The anatomy of a DQG certificate for 1,2-dioxetanedione (C₂O₄) with C1–O2 and C2–O3 at 2 Å, (10e, 10o)

The model geometry is planar C2v, with these bond lengths in Å: C1–O1, C2–O4 1.17; C1–O2, C2–O3 1.39; C1–C2 1.55; O2–O3 1.42. Angle: O1–C1–C2 142°. From there C1–O2 and C2–O3 are set to 2 Å, with the other exactly given coordinates fixed. H is the Coulomb Hamiltonian of 10 electrons in the 10 natural orbitals of a ¹A₁ CASSCF/6-31G solution, with 17 inner orbitals (8 a₁, 1 a₂, 1 b₁, 7 b₂) kept full. This finite model is defined by its integrals in double precision, and its lower bounds say nothing about the continuum.

Orbitals (C2v labels; main atomic weights):
1 (a₁): σ(C1–C2); C 2p 49%, C 2s 48%
2 (b₁): π(C–O, C–C); O1/O4 2p 53%, C 2p 46%
3 (a₂): π(C1–O1, C2–O4); O1/O4 2p 70%, C 2p 30%
4 (a₁): mixed; O2/O3 2p 74%, C 2p 22%
5 (b₂): mixed; O2/O3 2p 52%, C 2p 22%
6 (b₂): σ*(C–O, C–C); O2/O3 2p 47%, C 2s 27%
7 (a₁): σ*(C1–O2, C2–O3); C 2p 51%, O2/O3 2p 24%
8 (b₁): π*(C1–O1, C2–O4); C 2p 52%, O1/O4 2p 46%
9 (a₂): π*(C–O, C–C); C 2p 69%, O1/O4 2p 30%
10 (b₂): σ*(C1–C2); C 2p 66%, C 2s 23%

The determinant Φ with occupations |2222200000⟩ lies at −374.6575 hartree. E is H's lowest singlet eigenvalue, in millihartree (mEh) from there, and −E will be called the correlation energy. Which spin and symmetry blocks of the D, Q and G conditions carry the lower bound, and which squares hold its slack?

Energy bounds are rounded outwards (lower ones down, upper ones up). The gaps and percentages that follow come from the printed numbers, except the channels' shares in Φ and Ψ, which are rounded to add up to 100%.

⟨H⟩ is linear in the one- and two-electron density matrices (the moments), so its minimum under conditions that every state obeys is a lower bound, here certified in interval arithmetic. The minimizing moments are called the optimum. With annihilators a, occupations n = a†a and their total N, ⟨B†B⟩ ≥ 0 for any linear combination B of monomials aa (D), a†a† (Q) or a†a (G). For aaa (T1) or a†aa (T2), the three-electron terms cancel in ⟨B†B + BB†⟩ ≥ 0. T2′ is ⟨B†B + CC†⟩ ≥ 0, where C is of type a†aa and B adds single annihilators to it. The moments are spin-invariant, and obey the sum rules ⟨X(N − 10)⟩ = ⟨XS_z⟩ = 0 for X = 1 or a†a. So the 10 electrons form 15 singlet and 30 triplet pairs, as do the 10 holes. The singlet operators are P(p,q) = (a_p↑a_q↓ + a_q↑a_p↓)/√2, P(p,p) = a_p↑a_p↓ and C(p,q) = (a†_p↑a_q↑ + a†_p↓a_q↓)/√2, and the triplets are represented by R(p,q) = a_p↑a_q↑ and M(p,q) = a†_p↑a_q↓. Each condition thus splits into a singlet and a triplet channel, which are matrices with a row for each operator.

Full CI (4,936 ¹A₁ functions) gives a state Ψ with the leading weights |2222200000⟩ 0.762, |2221111000⟩ 0.059, |2112200110⟩ 0.032, |2222020000⟩ 0.027, |2202200200⟩ 0.018, |2222002000⟩ 0.018 and occupations 1.977, 1.917, 1.900, 1.870, 1.813, 0.173, 0.145, 0.115, 0.071, 0.019. Ψ proves E ≤ −229.138 and is numerically exact, so a lower bound's gap to that is its own slack. DQG gives E ≥ −263.0 in 0.3 s, a gap of 33.862 mEh, or 15% of the correlation energy.

The multipliers found write H − L = Σ w B†B, with L the bound and w ≥ 0 in mEh, up to the sum rules and the spin average. So in Φ the squares add up to −L = 263 mEh. These are the largest, with the leading terms of each normalized B (all such details are uncertified).
block | terms of B that annihilate Φ | its other terms | w | ⟨B†B⟩ in Φ | product
G singlet A₁ | 0.47 C(5,6) + 0.43 C(4,7) − 0.28 C(10,10) + … | 0.31 C(4,4) − 0.26 C(1,1) + 0.23 C(5,5) + 0.18 C(6,5) + 0.15 C(7,4) + … | 980 | 0.057 | 55.9
G singlet A₁ | 0.53 C(2,8) − 0.51 C(3,9) − 0.24 C(10,10) + … | −0.29 C(1,1) + 0.29 C(3,3) + 0.19 C(2,2) + 0.14 C(8,2) − 0.12 C(9,3) + … | 656 | 0.036 | 23.6
G singlet B₂ | 0.52 C(1,10) − 0.47 C(3,8) + 0.38 C(2,9) + … | 0.11 C(9,2) − 0.10 C(8,3) + 0.08 C(10,1) + 0.07 C(7,5) + 0.06 C(6,4) + … | 562 | 0.037 | 20.8
G singlet B₂ | 0.47 C(1,10) − 0.36 C(8,9) + 0.31 C(2,3) + … | 0.07 C(7,5) + 0.06 C(10,1) − 0.04 C(6,1) + 0.03 C(10,4) + 0.03 C(9,2) + … | 1272 | 0.014 | 17.8
That is 45% of the sum.

In Ψ they add up to the gap, and the bound would be exact if every B annihilated Ψ. These are the largest there.
block | terms of B that annihilate Φ | its other terms | w | ⟨B†B⟩ in Ψ | product
G singlet B₂ | 0.47 C(1,10) − 0.36 C(8,9) + 0.31 C(2,3) + … | 0.07 C(7,5) + 0.06 C(10,1) − 0.04 C(6,1) + 0.03 C(10,4) + 0.03 C(9,2) + … | 1272 | 0.0023 | 2.93
G singlet A₁ | 0.47 C(5,6) + 0.43 C(4,7) − 0.28 C(10,10) + … | 0.31 C(4,4) − 0.26 C(1,1) + 0.23 C(5,5) + 0.18 C(6,5) + 0.15 C(7,4) + … | 980 | 0.0029 | 2.84
G singlet B₁ | 0.53 C(1,2) − 0.53 C(1,8) − 0.30 C(6,9) + … | 0.07 C(9,5) − 0.07 C(8,1) − 0.03 C(6,3) + 0.02 C(10,3) + 0.01 C(7,2) + … | 239 | 0.0089 | 2.13
G singlet A₁ | 0.53 C(2,8) − 0.51 C(3,9) − 0.24 C(10,10) + … | −0.29 C(1,1) + 0.29 C(3,3) + 0.19 C(2,2) + 0.14 C(8,2) − 0.12 C(9,3) + … | 656 | 0.0025 | 1.64
That is 28% of the sum.

Each channel's share of those two sums, over all its squares before rounding, and the bound without it:
channel | rows | in Φ | in Ψ | E ≥ without it | factor on the gap
D singlet | 55 | 9% | 9% | −271.6 | ×1.25
D triplet | 45 | < 1% | 3% | −263.7 | ×1.02
Q singlet | 55 | 13% | 9% | −274.0 | ×1.32
Q triplet | 45 | < 1% | 5% | −265.0 | ×1.06
G singlet | 100 | 58% | 57% | −1991 | ×52.0
G triplet | 100 | 20% | 17% | −280.2 | ×1.51

Without the G singlet, the optimum violates G, for example on orbitals 2 [π(C–O, C–C)], 3 [π(C1–O1, C2–O4)], 8 [π*(C1–O1, C2–O4)] and 9 [π*(C–O, C–C)]. Take B₁ = a†₃↓a₂↓, B₂ = a†₂↑a₃↑ and B₃ = a†₈↓a₉↓.
rounded mean of | Ψ | optimum
B₁†B₁ = n₂↓(1−n₃↓) = n₂↓ − n₂↓n₃↓ | 0.048 | 0.267
B₂†B₂ = (1−n₂↑)n₃↑ = n₃↑ − n₂↑n₃↑ | 0.039 | 0.221
B₃†B₃ = (1−n₈↓)n₉↓ = n₉↓ − n₈↓n₉↓ | 0.033 | 0.157
B₁†B₂ = a†₂↓a₃↓a†₂↑a₃↑ = a†₂↑a†₂↓a₃↓a₃↑ | 0.021 | −0.313
B₁†B₃ = a†₂↓a₃↓a†₈↓a₉↓ = a†₂↓a†₈↓a₉↓a₃↓ | 0.020 | 0.220
B₂†B₃ = a†₃↑a₂↑a†₈↓a₉↓ = a†₃↑a†₈↓a₉↓a₂↑ | 0.018 | 0.169
For B = B₁ + B₂ − B₃, the last column gives ⟨B†B⟩ = 0.267 + 0.221 + 0.157 − 2×0.313 − 2×0.220 − 2×0.169 = −0.759, against 0.086 in Ψ.

Without the G triplet, the optimum violates G, for example on orbitals 4 [mixed] and 7 [σ*(C1–O2, C2–O3)]. Take B₁ = a†₇↑a₇↓ and B₂ = a†₄↑a₄↓.
rounded mean of | Ψ | optimum
B₁†B₁ = (1−n₇↑)n₇↓ = n₇↓ − n₇↑n₇↓ | 0.036 | 0.027
B₂†B₂ = (1−n₄↑)n₄↓ = n₄↓ − n₄↑n₄↓ | 0.035 | 0.017
B₁†B₂ = a†₇↓a₇↑a†₄↑a₄↓ = a†₄↑a†₇↓a₇↑a₄↓ | −0.008 | −0.033
In the last column the cross term's size exceeds the Cauchy–Schwarz limit √(0.027×0.017) = 0.021. For B = B₁ + B₂, ⟨B†B⟩ = 0.027 + 0.017 − 2×0.033 = −0.022, against 0.055 in Ψ.

Without the Q singlet, the optimum violates Q, for example on orbitals 1 [σ(C1–C2)], 3 [π(C1–O1, C2–O4)] and 8 [π*(C1–O1, C2–O4)]. Take B₁ = a†₈↑a†₈↓, B₂ = a†₃↑a†₃↓ and B₃ = a†₁↑a†₁↓.
rounded mean of | Ψ | optimum
B₁†B₁ = (1−n₈↑)(1−n₈↓) = 1 − n₈↑ − n₈↓ + n₈↑n₈↓ | 0.920 | 0.880
B₂†B₂ = (1−n₃↑)(1−n₃↓) = 1 − n₃↑ − n₃↓ + n₃↑n₃↓ | 0.029 | 0.026
B₃†B₃ = (1−n₁↑)(1−n₁↓) = 1 − n₁↑ − n₁↓ + n₁↑n₁↓ | 0.007 | 0.012
B₁†B₂ = a₈↓a₈↑a†₃↑a†₃↓ = a†₃↑a†₃↓a₈↓a₈↑ | −0.141 | −0.167
B₁†B₃ = a₈↓a₈↑a†₁↑a†₁↓ = a†₁↑a†₁↓a₈↓a₈↑ | −0.018 | −0.102
B₂†B₃ = a₃↓a₃↑a†₁↑a†₁↓ = a†₁↑a†₁↓a₃↓a₃↑ | 0.004 | −0.003
For B = B₁ + 3B₂ + 3B₃, the last column gives ⟨B†B⟩ = 0.880 + 9×0.026 + 9×0.012 − 6×0.167 − 6×0.102 − 18×0.003 = −0.446, against 0.362 in Ψ.

Without the D singlet, the optimum violates D, for example on orbitals 7 [σ*(C1–O2, C2–O3)], 8 [π*(C1–O1, C2–O4)] and 10 [σ*(C1–C2)]. Take B₁ = a₇↓a₇↑, B₂ = a₈↓a₈↑ and B₃ = a₁₀↓a₁₀↑.
rounded mean of | Ψ | optimum
B₁†B₁ = n₇↑n₇↓ | 0.037 | 0.051
B₂†B₂ = n₈↑n₈↓ | 0.035 | 0.036
B₃†B₃ = n₁₀↑n₁₀↓ | 0.005 | 0.007
B₁†B₂ = a†₇↑a†₇↓a₈↓a₈↑ | 0.002 | −0.033
B₁†B₃ = a†₇↑a†₇↓a₁₀↓a₁₀↑ | 0.003 | −0.017
B₂†B₃ = a†₈↑a†₈↓a₁₀↓a₁₀↑ | 0.002 | −0.011
For B = B₁ + B₂ + B₃, the last column gives ⟨B†B⟩ = 0.051 + 0.036 + 0.007 − 2×0.033 − 2×0.017 − 2×0.011 = −0.028, against 0.091 in Ψ.

Without the Q triplet, the optimum violates Q, for example on orbitals 2 [π(C–O, C–C)], 3 [π(C1–O1, C2–O4)], 8 [π*(C1–O1, C2–O4)] and 9 [π*(C–O, C–C)]. Take B₁ = a†₂↑a†₉↑ and B₂ = a†₃↑a†₈↑.
rounded mean of | Ψ | optimum
B₁†B₁ = (1−n₂↑)(1−n₉↑) = 1 − n₂↑ − n₉↑ + n₂↑n₉↑ | 0.0249 | 0.0224
B₂†B₂ = (1−n₃↑)(1−n₈↑) = 1 − n₃↑ − n₈↑ + n₃↑n₈↑ | 0.0185 | 0.0144
B₁†B₂ = a₉↑a₂↑a†₃↑a†₈↑ = a†₃↑a†₈↑a₉↑a₂↑ | 0.0198 | 0.0220
In the last column the cross term's size exceeds the Cauchy–Schwarz limit √(0.0224×0.0144) = 0.0180. For B = B₁ − B₂, ⟨B†B⟩ = 0.0224 + 0.0144 − 2×0.0220 = −0.0072, against 0.0038 in Ψ.

Dropping a single symmetry block of G gives these lower bounds, and factors on the gap.
symmetry | rows | singlet | triplet
A₁ | 26 | −513 (×8.38) | −273.7 (×1.32)
A₂ | 24 | −267.8 (×1.14) | −263.1 (×1.00)
B₁ | 24 | −273.3 (×1.30) | −263.0 (×1.00)
B₂ | 26 | −1740 (×44.6) | −276.0 (×1.38)

Adding three-index channels to DQG, one at a time:
added | rows | E ≥ | gap closed | seconds
T1 doublet | 330 | −243.87 | 56% | 0.7
T1 quartet | 120 | −258.6 | 13% | 0.3
T2′ doublet | 1010 | −230.841 | 95% | 5.6
T2′ quartet | 450 | −246.40 | 49% | 1
all four | 1910 | −230.839 | 95% | 7.1